Temple's bound with a proved gap for a 2×8 ladder in the Hubbard model

The 16 sites have one orbital each, and the 22 bonds are 1–2–…–8, 9–10–…–16, 1–9, 2–10, 3–11, 4–12, 5–13, 6–14, 7–15 and 8–16. The Hamiltonian is H = −Σ tᵢⱼhᵢⱼ + U Σ nᵢ↑nᵢ↓, where hᵢⱼ = Σσ (c†ᵢσ cⱼσ + h.c.) hops along a bond. The hopping tᵢⱼ is 1.5 on 4–12 and 5–13, and 1 on the other bonds, with U = 8.

With three electrons and total spin 1/2, this finite lattice model has 1,360 multiplets, with energies E₀ ≤ E₁ ≤ …. We bound E₀ from both sides, using only products of the Hamiltonian with vectors.

Bounds are rounded outwards: lower ones (including Temple's ρ) down, and upper ones (the mean energies) up. Differences and percentages come from the printed numbers.

Temple's inequality says that a state with mean energy m and variance σ² gives E₀ ≥ m − σ²/(ρ − m), provided that m < ρ ≤ E₁. It follows from ⟨(H − E₀)(H − ρ)⟩ ≥ 0. A Ritz value for E₁ is an upper bound, so it can't serve as ρ. But the repulsion is positive, so no level Eⱼ falls as U grows, and at U = 0 all are known. The one-electron levels are ±3.145, ±2.565, ±2.137, ±1.460, ±0.729, ±0.712, ±0.511 and ±0.188. Listing their occupations from the lowest up, the free doublets begin:

level | occupations | energy
E₀ | 21 | −8.855
E₁ | 201 | −8.427
E₂ | 12 | −8.275
E₃–E₄ | 111 | −7.847
E₅ | 2001 | −7.750

The free E₁ gives ρ = −8.428, but at U = 8 the best trial state has m = −8.3368168, which is above it. So start from E₃ ≥ −7.847 and raise U in steps, with the start and the steps planned from the numerical low spectrum up to the final U. Eⱼ ≥ x means that at most j levels lie below x, so finding i of them in a window under x leaves at most j − i below the window, there and at all larger U. Residuals verify each value to 10⁻⁴ (0.01 s in all, without the planning).

U | known | eigenvalues found below that | conclusion
6.4 | E₃ ≥ −7.847 | −7.8501 | E₂ ≥ −7.851
8 | E₂ ≥ −7.851 | −8.0337 | E₁ ≥ −8.034

So ρ = −8.034 is valid at U = 8, whereas such a chain from E₂ is estimated to end near −8.28. The trial states are Lanczos vectors grown from the free ground doublet, which has Σ⟨nᵢ↑nᵢ↓⟩ = 4×0.00023 + 4×0.00288 + 4×0.00992 + 4×0.02772 = 0.16300, and so m ≈ −8.855 + 8×0.16300. The tridiagonal matrix begins with −7.55, 5.06, −1.02, −1.22, 2.96 on its diagonal and 2.96, 3.14, 3.61, 4.57 beside it. Lehmann's bound is Temple's for the vector of the same Krylov space that makes it highest. Widths are shares of the 0.786 that m gains in all.

Lanczos steps | m ≥ E₀ | σ² | ρ − m | Temple | width | Lehmann | width
0 | −7.551 | 8.73 | −0.483 | no bound | – | no bound | –
1 | −8.2091 | 0.4657 | 0.1751 | −10.87 | 339% | −10.77 | 326%
2 | −8.279 | 0.139 | 0.245 | −8.85 | 73% | −8.72 | 56%
3 | −8.306 | 0.108 | 0.272 | −8.71 | 51% | −8.51 | 26%
4 | −8.321 | 0.0541 | 0.287 | −8.51 | 24% | −8.412 | 12%
6 | −8.3337 | 0.0124 | 0.2997 | −8.376 | 5.4% | −8.355 | 2.7%
8 | −8.3363 | 0.00248 | 0.3023 | −8.3446 | 1.1% | −8.3405 | 0.53%
10 | −8.336764 | 0.000263 | 0.302764 | −8.33764 | 0.11% | −8.33728 | 0.066%
12 | −8.336808 | 0.0000336 | 0.302808 | −8.33692 | 0.014% | −8.336878 | 0.0089%
15 | −8.3368168 | 0.0000043 | 0.3028168 | −8.336832 | 0.0019% | −8.336824 | 0.00092%

Taking E₀ ≈ −8.3368168, after four steps the upper bound is off by 0.016 and Temple's by 0.17. The inequality allows the admixed states to sit at ρ, 0.303 above E₀, while their typical excitation energy σ²/(m − E₀) is 0.0541/0.016 ≈ 3.4. Temple's last bound is −8.336832, and Lehmann's best gives −8.336824 ≤ E₀ ≤ −8.3368168. This doublet is nondegenerate, with the next at least 0.3028168 higher.